A one-dimensional cluster ABCD with contact forces

The real line holds one particle A of mass 2, one particle B of mass 1, one particle C of mass 2 and a fixed centre D. H = Σpᵢ²/2mᵢ + Σgᵢⱼδ(xᵢ − xⱼ) over six pairs (ħ = 1), where g(AB) = −2, g(AC) = −2, g(AD) = −3, g(BC) = 2, g(BD) = −2 and g(CD) = −3. Is ABCD stable, and where is the bottom E of its spectrum?

Decimal bounds, including those on the margin of stability, are rounded outwards (lower ones down, upper ones up). Percentages come from the printed bounds.

A pair of reduced mass μ has the cusp exp(−κ|x|), with κ = −μg: κ(AB) = 2 × 2/3 = 4/3, κ(AC) = 2 × 1 = 2, κ(AD) = 3 × 2 = 6, κ(BC) = −2 × 2/3 = −4/3, κ(BD) = 2 × 1 = 2 and κ(CD) = 3 × 2 = 6. So AB is bound at −½ × 4/3 × 2 = −4/3, AC is bound at −½ × 2 × 2 = −2, AD is bound at −½ × 6 × 3 = −9, BD is bound at −½ × 2 × 2 = −2 and CD is bound at −½ × 6 × 3 = −9.

Share each particle's kinetic energy equally among its attractive pairs (three for A, two for B, two for C), which then have reduced masses μ(AB) = 3/2, μ(AC) = 12/5, μ(AD) = 6, μ(BD) = 2 and μ(CD) = 4. Dropping the BC repulsion leaves E ≥ −Σμg²/2 = −284/5 = −56.8000.

Barta: E is at least the least Hψ/ψ of any positive ψ. The product ψ of the six cusps cancels every δ, and decays in each gap at the rate a = Σκ of the pairs spanning it. With vᵢ = −∂ᵢ ln ψ/mᵢ, the twelve orderings up to reflection have
ordering | a | v | Hψ/ψ = −Σ½mv² | probability, rounded to sum to 1
ABCD | 28/3, 26/3, 14 | −14/3, 2/3, −8/3, 0 | −262/9 | 0.0232
ABDC | 28/3, 26/3, 20/3 | −14/3, 2/3, 0, 10/3 | −298/9 | 0.0488
ACBD | 28/3, 12, 14 | −14/3, −4/3, −2, 0 | −230/9 | 0.0168
ACDB | 28/3, 12, 2 | −14/3, −4/3, 0, 2 | −230/9 | 0.1175
ADBC | 28/3, 34/3, 20/3 | −14/3, 0, 14/3, 10/3 | −394/9 | 0.0373
ADCB | 28/3, 34/3, 2 | −14/3, 0, 14/3, 2 | −410/9 | 0.1244
BACD | 2, 26/3, 14 | −2, −10/3, −8/3, 0 | −182/9 | 0.1085
BADC | 2, 26/3, 20/3 | −2, −10/3, 0, 10/3 | −218/9 | 0.2277
BCAD | 2, 34/3, 14 | −2, −14/3, −4/3, 0 | −230/9 | 0.0829
BDAC | 2, 12, 20/3 | −2, 0, 8/3, 10/3 | −182/9 | 0.1645
CABD | 20/3, 12, 14 | −10/3, −8/3, −2, 0 | −182/9 | 0.0235
CBAD | 20/3, 34/3, 14 | −10/3, −14/3, −4/3, 0 | −214/9 | 0.0249
The least value, in ADCB, proves E ≥ −410/9 ≥ −45.5556. The probabilities go as 1/Πa, and averaging with their unrounded values gives E ≤ −27.2460.

The v need not be a gradient. Squaring ∂ᵢ + mᵢvᵢ proves E ≥ −max Σ½mv² whenever the separation speeds of two neighbours, before and after their exchange, add up to at least −2g: 4 for AB, 4 for AC, 6 for AD, −4 for BC, 4 for BD and 6 for CD. The centre D keeps v = 0. The optimum rounds to this, with v reversed and negated in mirror images.
ordering | v | Σ½mv²
ABCD | −4.41, 0.89, −2.91, 0 | 28.31225
ABDC | −4.32, 0.24, 0, 3.09 | 28.2393
ACBD | −4.83, −1.74, −1.94, 0 | 28.2383
ACDB | −4.58, −2.26, 0, 2.06 | 28.2058
ADBC | −3.62, 0, 4.24, 2.48 | 28.2436
ADCB | −3.63, 0, 3.74, 1.5 | 28.2895
BACD | −2.95, −4.25, −2.42, 0 | 28.27015
BADC | −2.82, −3.38, 0, 3.58 | 28.217
BCAD | −1.95, −4.54, −2.37, 0 | 28.12975
BDAC | −2.43, 0, 2.62, 4.3 | 28.30685
CABD | −4.1, −3.19, −1.57, 0 | 28.21855
CBAD | −3.35, −4.76, −2.38, 0 | 28.2157
In BADC, for instance, BA has −0.56 + 4.56 = 4 with ABDC, AD has 3.38 + 2.62 = 6 with BDAC and DC has 3.58 + 2.42 = 6 with BACD. Hence E ≥ −28.31225.

For an upper bound, let the rate in a gap depend freely on the two groups that it separates: a = 8.6 for A–BCD, 2.2 for B–ACD, 7.1 for C–ABD, 14.7 for D–ABC, 9.2 for AB–CD, 12.7 for AC–BD and 10.6 for AD–BC.
ordering | probability, rounded to sum to 1 | v | Σ½mv² | contacts Σga
ABCD | 0.0254 | −4.3, −0.6, −2.75, 0 | 26.23 | −17.2 + 18.4 − 44.1 = −42.9
ABDC | 0.0525 | −4.3, −0.6, 0, 3.55 | 31.27 | −17.2 − 18.4 − 21.3 = −56.9
ACBD | 0.0184 | −4.3, −2.05, −2, 0 | 24.69 | −17.2 + 25.4 − 29.4 = −21.2
ACDB | 0.1228 | −4.3, −2.05, 0, 2.2 | 25.11 | −17.2 − 38.1 − 4.4 = −59.7
ADBC | 0.0456 | −4.3, 0, 3.5, 3.55 | 37.22 | −25.8 − 21.2 + 14.2 = −32.8
ADCB | 0.1471 | −4.3, 0, 4.2, 2.2 | 38.55 | −25.8 − 31.8 + 4.4 = −53.2
BACD | 0.0992 | −2.2, −3.5, −2.75, 0 | 22.23 | −4.4 − 18.4 − 44.1 = −66.9
BADC | 0.2053 | −2.2, −3.5, 0, 3.55 | 27.27 | −4.4 − 27.6 − 21.3 = −53.3
BCAD | 0.0861 | −2.2, −4.2, −2.05, 0 | 24.26 | 4.4 − 21.2 − 44.1 = −60.9
BDAC | 0.1487 | −2.2, 0, 2.8, 3.55 | 22.86 | −4.4 − 38.1 − 14.2 = −56.7
CABD | 0.0222 | −3.55, −2.8, −2, 0 | 22.44 | −14.2 − 25.4 − 29.4 = −69
CBAD | 0.0267 | −3.55, −3.5, −2.05, 0 | 22.93 | 14.2 − 21.2 − 44.1 = −51.1
The unrounded entries give E ≤ −27.6533, and sums of 3, 8 and 24 such functions give −27.7006, −27.8294 and −27.8886 (0.62 s).

Against E ≤ −27.8886, relative gaps are 104% for shared kinetic energy, 63% for Barta and 1.3% for the unrounded v, whose bound is −28.2436 (10 ms). Dropping the BC repulsion lowers that to −31.856. Uncertified, the optimum's multipliers (and the trial state) give probability 0.188 (0.197) to BADC, 0.186 (0.163) to ADCB and 0.130 (0.141) to BDAC, the trial state's three likeliest orderings, while ⟨δ⟩ is 2.12 (2.01) for AB, 4.45 (4.32) for AC, 7.11 (7.07) for AD, 1.33 (1.45) for BC, 2.17 (2.19) for BD and 6.79 (6.78) for CD.

The same bound on the fragments gives thresholds of at least −25.5103 for B + ACD, at least −15.1424 for C + ABD, −31/3 for AB + CD, at least −9.1601 for A + BCD, −9 for AD + BC, −4 for AC + BD and at least −2.8024 for D + ABC. So ABCD is stable, by at least 2.3783, or about 8.5% of |E|.